Both bounds from the moments of r₁₂: masses 2 and 1 with the repulsion 1/(4r)

In the 3D continuum, two particles around a fixed centre have, in scaled units,
H = p₁²/4 + p₂²/2 − 1/r₁ − 1/r₂ + V, with V = 1/(4r₁₂).
Bound the lowest energy E.

Final and intermediate bounds are rounded outwards (lower ones down, upper ones up), with their terms rounded in the safe direction and Δ down. Gaps come from the printed bounds.

1. The bare state. Without V the ground state is φ = exp(−2r₁ − r₂), at −3/2, and the next level is 3/8 higher. That alone gives E ≥ −1.5. Convolving the two clouds gives u = r₁₂ the density −(128u/27 − 64u²/9)e^(−2u) + (128u/27 + 32u²/9)e^(−4u), so
⟨1/u⟩ = 22/27, ⟨u⟩ = 185/108, ⟨u²⟩ = 15/4, ⟨u³⟩ = 1439/144, ⟨u⁴⟩ = 1005/32, ⟨u⁵⟩ = 43705/384.

2. Lower bounds. For any f(u), write ⟨f⟩φ as fφ plus a part orthogonal to φ. A state's overlap with the first is limited by its ⟨V⟩, and with the second by its excitation energy, through Cauchy–Schwarz. So E ≥ −3/2 + Δ whenever 0 < Δ < 3/8 and ⟨f⟩²/Δ ≥ ⟨f²/V⟩ + Var f/(3/8 − Δ).
f = 1 is Bazley's choice: ⟨1/V⟩ ≤ 6.8519 allows Δ = 0.1459, so E ≥ −1.3541.
f = 1 − 0.18u: f² = 1 − 0.36u + 0.0324u², ⟨f⟩ ≥ 0.69166, ⟨f²/V⟩ ≤ 2.7470 and Var f ≤ 0.02644. As 0.69166²/0.1664 ≥ 2.7470 + 0.02644/(3/8 − 0.1664), E ≥ −1.3336.
f = 1 − 0.3u + 0.03u²: f² = 1 − 0.6u + 0.15u² − 0.018u³ + 0.0009u⁴, ⟨f⟩ ≥ 0.59861, ⟨f²/V⟩ ≤ 1.9962 and Var f ≤ 0.02478. As 0.59861²/0.1692 ≥ 1.9962 + 0.02478/(3/8 − 0.1692), E ≥ −1.3308.

3. Upper bounds. The trial state g(u)φ lies ⟨(3/4)g′² + Vg²⟩/⟨g²⟩ above −3/2.
g = 1: E ≤ −3/2 + 0.20371 ≤ −1.2962.
g = 1 + 0.17u: g² = 1 + 0.34u + 0.0289u² and g′² = 0.0289, so E ≤ −3/2 + (0.02168 + 0.30108)/1.6907 ≤ −1.3090.
g = 1 + 0.13u + 0.01u²: g² = 1 + 0.26u + 0.0369u² + 0.0026u³ + 0.0001u⁴ and g′² = 0.0169 + 0.0052u + 0.0004u², so E ≤ −3/2 + (0.02049 + 0.28720)/1.6128 ≤ −1.3092.

Result: −1.3308 ≤ E ≤ −1.3092. Relative to the trial energy's rise above step 1, 0.1908, the gaps are 23.5% (constant f), 12.8% (linear f) and 11.3% (quadratic f). A large basis gives −1.3120 (uncertified), 0.0188 above the lower bound and 0.0028 below the upper.